The Ising ferromagnet in a field on a three-dimensional net with coordination 4 and 6, from its Lee–Yang zeros

The infinite net has sites A, B and C in each cell (r₁,r₂,r₃). The bonds are A–A(0,1,0), A–A(0,0,1), A–B, A–C(−1,0,0), B–B(0,0,1), B–C, C–C(0,1,0), C–C(0,0,1) and their translates, where a bare letter means cell 0. Relative to all spins up, each bond of unlike spins has weight u = e^(−2βJ) = 3/4, and each down spin z = e^(−2βh) = 2/3. Bound p = lim (ln Z)/N per site.

Bounds, including that on the zeros' angle, are rounded outwards (lower ones down, upper ones up). Gaps come from the printed numbers.

By Lee and Yang all zeros lie at z = e^(iθ), so p is the mean of g(x) = ½ ln(1/9 + (2/3)x) over x = 2 − 2cos θ in [0, 4], and g's derivatives alternate in sign. The cluster expansion p = Σ bₖzᵏ gives cₖ = ⟨cos kθ⟩ = −k bₖ, and then ⟨x⟩ = 2 − 2c₁, ⟨x²⟩ = 6 − 8c₁ + 2c₂, and so on.

A cell has one site of coordination 4 and two sites of coordination 6, eight bonds, no triangles and six four-rings. Expanding the density of down spins on Weitz's tree of self-avoiding walks gives, per cell of three sites:
3b₁ = u⁴ + 2u⁶, so c₁ = −459/2048
3b₂ = u⁶ + (1/2)u⁸ + 3u¹⁰ − 6u¹², so c₂ ≈ −0.1379
3b₃ = u⁸ + (13/3)u¹² + 2u¹⁴ − 37u¹⁶ + (92/3)u¹⁸, so c₃ ≈ −0.07507
3b₄ = u¹⁰ + (1/2)u¹² + 8u¹⁴ + (45/4)u¹⁶ − 57u¹⁸ − (261/2)u²⁰ + 360u²² − 194u²⁴, so c₄ ≈ −0.05303
3b₅ = u¹² + 31u¹⁶ − 8u¹⁸ − (164/5)u²⁰ − 496u²² + 261u²⁴ + 2292u²⁶ − 3428u²⁸ + (6902/5)u³⁰, so c₅ ≈ −0.03699
3b₆ = u¹⁴ + (1/2)u¹⁶ + (217/3)u¹⁸ + 29u²⁰ − 290u²² − (3101/6)u²⁴ − 2012u²⁶ + 8209u²⁸ + 4104u³⁰ − (63599/2)u³² + 32782u³⁴ − 10580u³⁶, so c₆ ≈ −0.02384
The next cₖ are about −0.00975, 0.000846.

For k = 0, 1, …, the moments mₖ = ⟨xᵏ⟩ begin 1, 2507/1024, then about 7.51708, 25.2184, 88.4717, 318.794. The means of (4 − x)xᵏ begin 1589/1024, then about 2.27589, 4.84989, 12.4020, 35.0931. These means, and the rules and series below, use the unrounded cₖ.

A Gauss, Radau or Lobatto rule replaces the spectrum by a few weighted nodes with the same moments up to order K, fixing none, one or both ends of x's range as nodes. The others are the roots of a polynomial that is orthogonal under the weight which vanishes at those ends. The rule integrates a Hermite interpolant of g, whose remainder has one sign, so rules with a node at 0 give lower bounds and the others upper bounds.
K = 1: Lobatto gives 0.3879 g(0) + 0.6121 g(4) ≈ −0.4262 + 0.3127, so p ≥ −0.114.
   Gauss gives g(2.448), so p ≤ 0.278.
K = 2: Radau gives 0.2026 g(0) + 0.7974 g(3.070) ≈ −0.223 + 0.307, so p ≥ 0.084.
   Radau gives 0.612533 g(1.46665) + 0.38747 g(4) ≈ 0.02608 + 0.19793, so p ≤ 0.225.
K = 3: Lobatto gives 0.12094 g(0) + 0.57142 g(2.131) + 0.30764 g(4) ≈ −0.133 + 0.122 + 0.157, so p ≥ 0.146.
   Gauss, from the roots of x² − 4.4740x + 3.4364, gives 0.4157 g(0.9849) + 0.5843 g(3.489) ≈ −0.0549 + 0.2603, so p ≤ 0.206.
K = 4: Radau, from the roots of x² − 5.164x + 5.556, gives 0.07729 g(0) + 0.4302 g(1.528) + 0.4925 g(3.636) ≈ −0.085 + 0.026 + 0.229, so p ≥ 0.170.
   Radau, from the roots of x² − 3.498x + 2.005, gives 0.30183 g(0.7224) + 0.45944 g(2.776) + 0.23873 g(4) ≈ −0.079 + 0.155 + 0.122, so p ≤ 0.198.

Gaps are relative to the last row's midpoint, p ≈ 0.191.
K | p ≥ | p ≤ | gap/p
5 | 0.181 | 0.195 | 7.3%
6 | 0.1862 | 0.1930 | 3.6%
7 | 0.1887 | 0.1922 | 1.8%
8 | 0.1900 | 0.1918 | 0.94%
These rules and 8 exact moments took 2 s. Up to K = 1 the lower rules don't beat the trivial p ≥ 0. The cluster expansion begins with about 0.1494 + 0.03065 + 0.007414 + 0.002619 ≈ 0.1901. Over a range of z, K = 8 gives:
z | p ≥ | p ≤
1/10 | 0.023128 | 0.023129
1/4 | 0.060791 | 0.060793
1/2 | 0.13342 | 0.13362
2/3 | 0.1900 | 0.1918
3/4 | 0.2203 | 0.2248
9/10 | 0.273 | 0.291

The magnetization is M = ⟨(5/9)/(1/9 + (2/3)x)⟩. That function's derivatives have the opposite signs, so the K = 8 rules swap sides and give 0.495 ≤ M ≤ 0.523. The lowest node of the upper rule for p, x = 0.3472, proves that zeros come within 0.599 radians of z = 1.